Weighted clusters for the spin-1/2 Heisenberg model on the J₁–J₂–J₃ simple cubic lattice, J = (1, 1, 0.5)

Spins 1/2 sit on the infinite J₁–J₂–J₃ simple cubic lattice. Its 3D cell has one site (A), and A(1,0,0) is A shifted by (1,0,0) cells. Each cell's 13 bonds form three symmetry classes:
class 1, J₁ = 1: A–A(1,0,0), A–A(0,1,0), A–A(0,0,1) (first neighbours, making a connected net)
class 2, J₂ = 1: A–A(1,1,0), A–A(1,−1,0), A–A(1,0,1), A–A(1,0,−1), A–A(0,1,1), A–A(0,1,−1) (second neighbours, making separate nets)
class 3, J₃ = 0.5: A–A(1,1,1), A–A(1,1,−1), A–A(1,−1,1), A–A(1,−1,−1) (third neighbours, making separate nets)
H = Σ J Sᵢ·Sⱼ counts each bond once, with ħ = 1. Bound the ground-state energy per site, e.

Bounds are rounded outwards (lower ones down, upper ones up), and a tiny safety margin can shift even round values. Unless stated otherwise, gaps and percentages come from the printed numbers.

Let c₁, c₂, c₃ be the means of ⟨S·S⟩ over each class. Then e = 3c₁ + 6c₂ + 2c₃. Adding angular momenta shows 8c₃ ≥ −5/2 on an eight-arm star and 3c₁ + 6c₂ + c₃ ≥ −3/2 on a 5-site simplex (A, A(1,0,0), A(0,−1,0), A(0,0,−1), A(1,−1,−1)). Multiplying by 0.125 and 1 and summing gives e ≥ −1.8125.

Any state bounds e from above. These repeat a unit along the given cell vectors, perhaps with commuting or disjoint gates on top, so that interval arithmetic can evaluate them on the infinite lattice.
optimized unit | repeated by | e ≤
two unentangled spins | (1,0,0) (0,1,0) (0,0,2) | −0.75 + 10⁻⁶
two spins with 26 commuting gates exp(−iθSᶻSᶻ), one a bond, in local axes | (1,0,0) (0,1,0) (0,0,2) | −0.8996
one 16-site cluster | (2,−1,2) (1,2,0) (1,−1,−2) | −0.8245
one 16-site cluster joined by four 4-site gates | (2,−1,2) (1,2,0) (1,−1,−2) | −0.8588

For Anderson's cluster bound, spread one cell's total couplings, 3 for c₁, 6 for c₂ and 2 for c₃, over the matching terms in a cluster, to make an operator W. Averaged over its symmetry copies, ⟨W⟩ = e in the ground state, so e ≥ λ for its lowest eigenvalue λ. The weights can be tuned, and other terms added with weights that cancel over equivalent places, since neither changes that average. These are six of 50 clusters tried with tuned weights, each the best trade-off of bound and simplicity in its size range, except III, picked as a weaker contrast:
I, a 5-site simplex: A, A(1,0,0), A(0,−1,0), A(0,0,−1), A(1,−1,−1)
II, a 5-site simplex with three of its 56 neighbours: A, A(1,0,0), A(0,−1,0), A(0,0,−1), A(1,−1,−1), A(1,1,−1), A(1,−1,1), A(−1,−1,−1)
III, an 8-site simplex: A, A(1,0,0), A(0,−1,0), A(0,0,−1), A(1,−1,0), A(1,0,−1), A(0,−1,−1), A(1,−1,−1)
IV, a 7-site simplex with four of its 56 neighbours: A, A(1,0,0), A(0,−1,0), A(0,0,−1), A(1,−1,0), A(1,0,−1), A(0,−1,−1), A(1,−1,−1), A(1,1,−1), A(1,−1,1), A(−1,−1,−1)
V, a class-3 square with nine of its 71 neighbours: A, A(1,1,1), A(2,0,0), A(1,−1,−1), A(1,0,0), A(1,1,0), A(1,−1,0), A(1,0,1), A(1,0,−1), A(0,1,1), A(0,−1,−1), A(2,1,1), A(2,−1,−1)
VI, a tetrahedron with twelve of its 44 neighbours: A, A(1,0,0), A(0,0,−1), A(1,0,−1), A(−1,0,1), A(2,0,1), A(−1,0,−2), A(2,0,−2), A(0,1,0), A(0,−1,0), A(1,1,0), A(1,−1,0), A(0,1,−1), A(0,−1,−1), A(1,1,−1), A(1,−1,−1)

The table has certified lower bounds on e, with the number of free weights in brackets. The gap is from a row's best bound to the best trial state's energy, relative to that energy's magnitude, 0.8996.
cluster | sites | bonds by class | equal weights | tuned weights | added pair terms | added four-site terms | gap | seconds
I | 5 | 3+6+1 | −2.2501 | −2.0001 (1) | none free | none free | 122% | <0.1
II | 8 | 3+12+4 | −2.0689 | −1.6862 (3) | none free | −1.6751 (6) | 86% | 0.2
III | 8 | 12+12+4 | −1.8199 | none free | none free | none free | 102% | 0.1
IV | 11 | 15+18+7 | −1.7308 | −1.4431 (9) | none free | −1.3692 (60) | 52% | 2
V | 13 | 14+26+8 | −1.5428 | −1.3754 (9) | −1.3717 (13) | −1.3247 (114) | 47% | 11
VI | 16 | 20+26+16 | −1.6522 | −1.3490 (6) | −1.3411 (8) | not run | 49% | 12
On V, tuned weights close 26% of the gap from −1.5428, added pair terms 0.58% and added four-site terms 7.3%.

Number the sites of V from 1 to 13. Each row's terms share its weight evenly.
for | terms | equal weight | mean in a ground state of that W | tuned weight
c₁ | 1–5, 3–5 | 3/7 | 0.049 | 0.872
c₁ | 2–6, 2–8, 4–7, 4–9 | 6/7 | 0.003 | 0.858
c₁ | 2–10, 2–12, 4–11, 4–13 | 6/7 | −0.054 | 0.578
c₁ | 5–6, 5–7, 5–8, 5–9 | 6/7 | −0.006 | 0.692
c₂ | 1–6, 1–7, 1–8, 1–9, 3–6, 3–7, 3–8, 3–9 | 24/13 | −0.065 | 2.654
c₂ | 1–10, 1–11, 3–12, 3–13 | 12/13 | −0.006 | 1.373
c₂ | 2–5, 4–5 | 6/13 | −0.057 | 0.476
c₂ | 6–8, 7–9 | 6/13 | 0.140 | 0.39
c₂ | 6–9, 7–8 | 6/13 | −0.418 | 0.155
c₂ | 6–10, 6–12, 7–11, 7–13, 8–10, 8–12, 9–11, 9–13 | 24/13 | −0.299 | 0.952
c₃ | 1–2, 1–4, 2–3, 3–4 | 1 | −0.444 | 1.383
c₃ | 5–10, 5–11, 5–12, 5–13 | 1 | −0.240 | 0.617
Equal weights let c₂ be −0.418 on 6–9 but 0.140 on the equivalent 6–8. Tuning gives these two terms the weights 0.078 and 0.20, and both means become −0.147 in a mixture of the tuned W's lowest states. For total Sᶻ = 1/2, 3/2, 5/2, 7/2, 9/2, W's lowest levels are −1.3755, −1.3753, −1.3753, −1.2896, −0.7564, and no other sector goes below the least of them. With these rounded weights, interval Cholesky factorization proves W ≥ −1.3756, so e ≥ −1.3756. The table's −1.3754 comes from a separate certificate, with the weights tuned to seven decimals.

That optimum still tells apart operators that the lattice makes equivalent. Added terms equalize the sets (a), (b) and (c) in turn.
set | added terms | mean just before its turn | weight
(a) | S·S on 1–3 | 0.193 | 0.145
(a) | S·S on 6–7, 8–9 | 0.179 | −0.263
(a) | S·S on 10–12, 11–13 | 0.216 | 0.118
(b) | S·S on 1–12, 1–13, 3–10, 3–11 | 0.007 | 0.199
(b) | S·S on 6–11, 6–13, 7–10, 7–12, 8–11, 8–13, 9–10, 9–12 | −0.010 | −0.199
(c) | S·S on 2–4 | 0.183 | 0.05
(c) | S·S on 10–11, 12–13 | 0.166 | −0.05
The twelve earlier weights are now 0.879, 0.832, 0.559, 0.73, 2.625, 1.209, 0.474, 0.431, 0.12, 1.141, 1.306, 0.694. With this rounding, W ≥ −1.3720, so e ≥ −1.3720, a gain of 0.0036. With unrounded weights, the three steps bring 50%, 39% and 11% of the gain. The table's −1.3717 comes from a separate certificate, with the weights tuned to seven decimals.

The best lower bound is the table's entry for V with added four-site terms, whose certificate isn't printed. So −1.3247 ≤ e ≤ −0.8996, which is 0.1496 to 0.5747 below the unentangled state's −0.75.
uncertified mean | optimum of cluster V | best trial state | difference × coefficient in e
c₁ | 0.0319 | 0.0711 | 0.1176
c₂ | −0.1432 | −0.1070 | 0.2172
c₃ | −0.2805 | −0.2356 | 0.0898
The last column adds up to 0.4246, which differs from cluster V's gap of 0.4251 owing to rounding.

Retuning cluster V, without added terms, at other values of J₃ gives these bounds, beside its uncertified means:
J₃ | e ≥ | c₁ | c₂ | c₃
−0.1 | −1.4032 | −0.14 | −0.15 | 0.22
0.1 | −1.2387 | −0.14 | −0.15 | 0.18
0.3 | −1.2076 | −0.06 | −0.15 | −0.10
0.7 | −1.6344 | 0.06 | −0.15 | −0.33
0.9 | −1.9066 | 0.07 | −0.14 | −0.34
1.3 | −2.4652 | 0.07 | −0.14 | −0.35
Used as a trial state at another J₃, the original ground state has energy e + (4c₃)(J₃ − 0.5), which can't be below that row's bound. Since e ≤ −0.8996, J₃ = 1.3 gives c₃ ≥ (−2.4652 + 0.8996)/3.2 ≥ −0.490 and J₃ = −0.1 gives c₃ ≤ (−1.4032 + 0.8996)/(−2.4) ≤ 0.210.